Levels of a power plus a logarithm, bounded by its classical partition function

In the continuum in three dimensions, H = −∇² + V(r) (ħ = 1, mass ½), with V(r) = r² + 0.2 ln r. Bound the lowest level E for ℓ = 0, 1, 2, 3, 4, 6 and 9, from integrals of the Boltzmann factor e^(−tV). Errors, in brackets, are relative to the kinetic energy.

Bounds are rounded outwards (lower ones down, upper ones up). Errors come from the printed numbers, unless stated otherwise.

Dividing out r^ℓ makes each of these levels a ground state in D = 3 + 2ℓ dimensions. There the classical partition function is Z = cJ/t^(D/2), with J = ∫r^(D−1) e^(−tV) dr and c = 2^(1−D)/Γ(D/2). Golden–Thompson gives e^(−tE) ≤ Z for every t (Symanzik's bound). One can instead bound the kinetic energy by the density's entropy (log-Sobolev), and then use Gibbs' variational principle. That raises the bound to E ≥ (D ln(e/2) − ln Z)/t, which is exact for an oscillator. For comparison, Hardy's inequality gives E ≥ min[V + 0.25(D − 2)²/r²]. From above, ψ = e^(−tV/2) has the energy ⟨V⟩ + 0.25t²⟨V′²⟩, where V′ = 0.2/r + 2r. Integrals are enclosed in interval arithmetic, and errors are measured from the middle of a validated node count's interval.

For ℓ = 0, D = 3, c = 1/(2√π) and 3.00174 < E < 3.00175, with a kinetic energy near 1.55.
- Hardy's inequality gives the minimum of V + 0.25/r², at r ≈ 0.67, so E ≥ 0.92 (134%).
- Symanzik, at t = 1.3: J ≈ 0.3104 and ln Z ≈ −2.829, so E ≥ 2.17 (54%).
- Log-Sobolev, at t = 0.97: J ≈ 0.462918, so tE is at least about 0.92056 + 1.99003, and E ≥ 3.0006 (0.074%). Numerically, Gibbs' step causes 83% of the unrounded error.
- The trial state, at t = 0.95: ⟨V⟩ ≈ 1.4784 and ⟨V′²⟩ ≈ 6.80962, so E ≤ 3.015 (0.86%).

The log-Sobolev bound in the other sectors:
ℓ | c | t | J | ln Z | lower
1 | 1/(12√π) | 0.98 | 0.6528198 | −3.433219 | 5.06886 (0.014%)
2 | 1/(120√π) | 0.986 | 1.566172 | −4.861876 | 7.10937 (0.0051%)
3 | 1/(1680√π) | 0.989 | 5.328857 | −6.276003 | 9.13819 (0.0025%)
4 | 1/(30240√π) | 0.991 | 23.448838 | −7.6847407 | 11.160566 (0.0012%)
6 | 1/(17297280√π) | 0.993 | 812.89144 | −10.4851426 | 15.194294 (0.00050%)
9 | 1/(670442572800√π) | 0.995 | 474947.06 | −14.6799785 | 21.230037 (0.00018%)

The other two lower bounds, the trial state's upper bound, and the true level with its uncertified kinetic energy:
ℓ | Hardy | Symanzik | trial state | E between | ⟨T⟩
1 | 3.03 (80%) | 3.71 (53%) | 5.0712 (0.078%) | 5.069223 and 5.069224 | 2.55
2 | 5.09 (57%) | 5.22 (53%) | 7.11033 (0.022%) | 7.109552 and 7.109553 | 3.55
3 | 7.12 (44%) | 6.72 (53%) | 9.13872 (0.0092%) | 9.138301 and 9.138302 | 4.55
4 | 9.14 (36%) | 8.21 (53%) | 11.16090 (0.0048%) | 11.1606347 and 11.1606348 | 5.55
6 | 13.18 (27%) | 11.19 (53%) | 15.19446 (0.0017%) | 15.1943315 and 15.1943316 | 7.55
9 | 19.2 (19%) | 15.6 (53%) | 21.230117 (0.00057%) | 21.2300564 and 21.2300565 | 10.6

Hardy beats Symanzik for ℓ = 3, 4, 6 and 9, but never beats log-Sobolev here.